Charge transfer with four strictly correlated electrons on 7 sites of a simple cubic lattice

A finite lattice model has four electrons, at most two per site. The sites are A (0,0,0), B (1,0,0), C (6,0,0), D (5,0,1), E (6,0,1), F (6,1,1), G (6,0,2). The Coulomb pair energy 60/r is rounded to w = 60, 42, 30, 15, 12, 12, 12, 11, 10, 10, 10, 9 at squared distances r² = 1, 2, 4, 17, 25, 26, 27, 29, 36, 37, 38, 40. A pair on one site has w = 120. For 0 ≤ x ≤ 1 the mean occupations are ρ = A 1.1 − x, B 0.3, C 0.7, D x, E 1.2 − x, F 0.7, G x. A plan is a mixture of configurations (lists of occupied sites) with these means, and V(x) is the least mean repulsion of any plan.

The pair energies are
    A   B   C   D   E   F   G
A 120  60  10  12  10  10   9
B     120  12  15  12  12  11
C         120  42  60  42  30
D             120  60  42  42
E                 120  60  60
F                     120  42
G                         120

Lower bounds. For a potential u on the sites, let c be the least of repulsion minus summed u over the 161 configurations. Averaging over a plan gives V(x) ≥ c + Σ u_i ρ_i(x), a line of slope u_D + u_G − u_A − u_E. Each u below is optimal at the stated x, and a configuration that attains c is in brackets.
1. At x = 0, u = (56, 0, 28, 30, 88, 28, 15) has c = 220 − 228 = −8 (AACE) and Σuρ = 206.4 − 99x, so V ≥ 198.4 − 99x.
2. At x = 1, u = (0, 7, 83, 98, 131, 95, 94) has c = 145 − 275 = −130 (ACDG) and Σuρ = 283.9 + 61x, so V ≥ 153.9 + 61x.
3. Lines 1 and 2 cross at x ≈ 0.28, where u = (0, 6, 34, 36, 70, 34, 21) has c = 164 − 110 = 54 (ABCE) and Σuρ = 133.4 − 13x, so V ≥ 187.4 − 13x.
4. Lines 1 and 3 cross at x ≈ 0.13, where u = (0, 6, 34, 36, 94, 34, 21) has c = 164 − 134 = 30 (ABCE) and Σuρ = 162.2 − 37x, so V ≥ 192.2 − 37x.
5. Lines 2 and 3 cross at x ≈ 0.45, where u = (0, 6, 95, 97, 131, 95, 82) has c = 194 − 323 = −129 (ACDE) and Σuρ = 292 + 48x, so V ≥ 163 + 48x.

Upper bounds. At both ends, and wherever the highest line changes, a plan attains it:
x = 0: 0.6 ACEF + 0.1 AAEE + 0.1 ABCE + 0.1 ABEE + 0.1 ABEF costs 0.6·192 + 0.1·280 + 0.1·164 + 0.1·224 + 0.1·164 = 198.4.
Lines 1 and 4, x = 6.2/62 = 0.1: 0.5 ACEF + 0.1 ABCE + 0.1 ABEE + 0.1 ABEF + 0.1 ACEG + 0.1 ADEF costs 0.5·192 + 0.1·164 + 0.1·224 + 0.1·164 + 0.1·179 + 0.1·194 = 188.5.
Lines 4 and 3, x = 4.8/24 = 0.2: 0.3 ACEF + 0.2 ACEG + 0.2 ADEF + 0.1 ABCE + 0.1 ABEF + 0.1 BCEF costs 0.3·192 + 0.2·179 + 0.2·194 + 0.1·164 + 0.1·164 + 0.1·198 = 184.8.
Lines 3 and 5, x = 24.4/61 = 0.4: 0.3 ACEG + 0.3 ADEF + 0.2 BCEF + 0.1 ACDF + 0.1 BCFG costs 0.3·179 + 0.3·194 + 0.2·198 + 0.1·158 + 0.1·149 = 182.2.
Lines 5 and 2, x = 9.1/13 = 0.7: 0.3 ADEF + 0.3 CDFG + 0.2 BCEG + 0.1 ACDG + 0.1 BCFG costs 0.3·194 + 0.3·240 + 0.2·185 + 0.1·145 + 0.1·149 = 196.6.
x = 1: 0.6 CDFG + 0.2 BDEG + 0.1 ADFG + 0.1 BCDG costs 0.6·240 + 0.2·200 + 0.1·157 + 0.1·152 = 214.9.
Mixing neighbouring plans attains it in between, so V is exact throughout. Its greatest sag below its end-to-end chord is 22.8, and relative to that the largest gap was 57% with 2 lines and 14% with 3 or 4.

At a kink two potentials are optimal, so their difference stops a combination of counts n from fluctuating:
x | slope | in every optimal plan
0.1 | −99 → −37 | n(A) = 1
0.2 | −37 → −13 | n(E) = 1
0.4 | −13 → 48 | n(AB) = 1
0.7 | 48 → 61 | 12n(G) + n(BD) − 12n(C) = 1, and also n(BD) = 1
For any bias b between −99 and −37, V(x) − bx is least at x = 0.1.